Building the Kantorovich potential of four electrons on 9 sites of a Lieb lattice

A finite lattice model has four electrons, at most one per site. The sites are A (2,0), B (4,1), C (0,2), D (1,2), E (2,2), F (3,2), G (4,2), H (0,3), J (2,3):

      A
          B
  C D E F G
  H   J

The Coulomb pair energy 60/r is rounded to w = 60, 42, 30, 27, 21, 20, 19, 17, 15, 15, 13 at squared distances r² = 1, 2, 4, 5, 8, 9, 10, 13, 16, 17, 20. The mean occupations are ρ = A 0.9, B 0.8, C 0.3, D 0.3, E 0.4, F 0.4, G 0.5, H 0.2, J 0.2. A plan is a mixture of configurations (lists of occupied sites) with these means, and V is the least mean repulsion of any plan. No quantum state with these occupations has less.

The pair energies are
   B  C  D  E  F  G  H  J
A 27 21 27 30 27 21 17 20
B    15 19 27 42 60 13 21
C       60 30 20 15 60 27
D          60 30 20 42 42
E             60 30 27 60
F                60 19 42
G                   15 27
H                      30

Given any potential u on the sites, call a configuration's repulsion minus its sum of u its net energy. If c is the lowest of the 126 net energies, averaging gives V ≥ c + Σ u_i ρ_i. Start from the Hartree potential Σ_{j≠i} w_ij ρ_j, rounded: u = A 77, B 99, C 94, D 120, E 132, F 139, G 122, H 88, J 116. The lowest is DFGH, with c = 186 − 120 − 139 − 122 − 88 = −283, so V ≥ −283 + 422.9 = 139.9.

If every lowest configuration has at most k electrons in a set S, but ρ(S) > k, raising u on S by δ gains δ(ρ(S) − k), until a fuller configuration ties. Each step scans many sets for an S with a large gain. It lists the configurations that are lowest, then one that ties with them soonest and its present net energy.
1. S = ABFG has ρ = 2.6 but gets 2 from DFGH. ADFG has 3 there, at 185 − 77 − 120 − 139 − 122 = −273, so δ = 10. Now u = (87, 109, 94, 120, 132, 149, 132, 88, 116), c = −303, V ≥ 145.9.
2. S = AB has ρ = 1.7 but gets at most 1 from ADFG, DFGH. ABDF has 2 there, at 172 − 87 − 109 − 120 − 149 = −293, so δ = 10. Now u = (97, 119, 94, 120, 132, 149, 132, 88, 116), c = −313, V ≥ 152.9.
3. S = BG has ρ = 1.3 but gets 1 from ABDF, ADFG. BCEG has 2 there, at 177 − 119 − 94 − 132 − 132 = −300, so δ = 13. Now u = (97, 132, 94, 120, 132, 149, 145, 88, 116), c = −326, V ≥ 156.8.
4. S = ABEJ has ρ = 2.3 but gets at most 2 from ABDF, ADFG, BCEG. ABFJ has 3 there, at 179 − 97 − 132 − 149 − 116 = −315, so δ = 11. Now u = (108, 143, 94, 120, 143, 149, 145, 88, 127), c = −348, V ≥ 160.1.
5. S = ACH has ρ = 1.4 but gets 1 from ABDF, ABFJ, BCEG. AEGH has 2 there, at 140 − 108 − 143 − 145 − 88 = −344, so δ = 4. Now u = (112, 143, 98, 120, 143, 149, 145, 92, 127), c = −352, V ≥ 161.7.
6. S = ABE has ρ = 2.1 but gets 2 from ABDF, ABFJ, AEGH, BCEG. ABEH has 3 there, at 141 − 112 − 143 − 143 − 92 = −349, so δ = 3. Now u = (115, 146, 98, 120, 146, 149, 145, 92, 127), c = −358, V ≥ 162.
7. S = AC has ρ = 1.2 but gets 1 from ABDF, ABEH, ABFJ, AEGH, BCEG. ACEG has 2 there, at 147 − 115 − 98 − 146 − 145 = −357, so δ = 1. Now u = (116, 146, 99, 120, 146, 149, 145, 92, 127), c = −359, V ≥ 162.2.
8. S = ABG has ρ = 2.2 but gets 2 from ABDF, ABEH, ABFJ, ACEG, AEGH, BCEG. ABEG has 3 there, at 195 − 116 − 146 − 146 − 145 = −358, so δ = 1. Now u = (117, 147, 99, 120, 146, 149, 146, 92, 127), c = −361, V ≥ 162.4.
9. S = ABCFGH has ρ = 3.1 but gets 3 from ABDF, ABEG, ABEH, ABFJ, ABGJ, ACEG, AEGH, BCEG. ABCF has 4 there, at 152 − 117 − 147 − 99 − 149 = −360, so δ = 1. Now u = (118, 148, 100, 120, 146, 150, 147, 93, 127), c = −364, V ≥ 162.5.

The lowest configurations can now be mixed into ρ, and such a plan attains the bound:
probability | configuration | repulsion | sum of u
0.3 | ABDF | 27 + 27 + 27 + 19 + 42 + 30 = 172 | 536
0.2 | ABGJ | 27 + 21 + 20 + 60 + 21 + 27 = 176 | 540
0.1 | ABCF | 27 + 21 + 27 + 15 + 42 + 20 = 152 | 516
0.1 | ABEH | 27 + 30 + 17 + 27 + 13 + 27 = 141 | 505
0.1 | ACEG | 21 + 30 + 21 + 30 + 15 + 30 = 147 | 511
0.1 | AEGH | 30 + 21 + 17 + 30 + 27 + 15 = 140 | 504
0.1 | BCEG | 15 + 27 + 60 + 30 + 15 + 30 = 177 | 541
Hence V = 0.3·172 + 0.2·176 + 0.1·152 + 0.1·141 + 0.1·147 + 0.1·140 + 0.1·177 = 162.5, which is 48.76 below the mean field, Σ_{i<j} w_ij ρ_i ρ_j = 211.26. Relative to that 48.76, the gap was 46% initially, 20% after step 2, 1.6% after step 5, 0.62% after step 7 and 0.21% after step 8.

Other starting points would have given:
trial potential | u, rounded | lowest | V ≥ | gap
zero | 0, 0, 0, 0, 0, 0, 0, 0, 0 | ABHJ | 128 | 71%
the Fermi–Amaldi potential, 3/4 of Σ_{j≠i} w_ij ρ_j | 58, 74, 70, 90, 99, 104, 91, 66, 87 | ACGJ | 141.7 | 43%
the potential of ρ less the one unit of charge nearest the site (its own first) | 74, 87, 58, 78, 96, 103, 92, 52, 75 | AEGH | 154 | 17%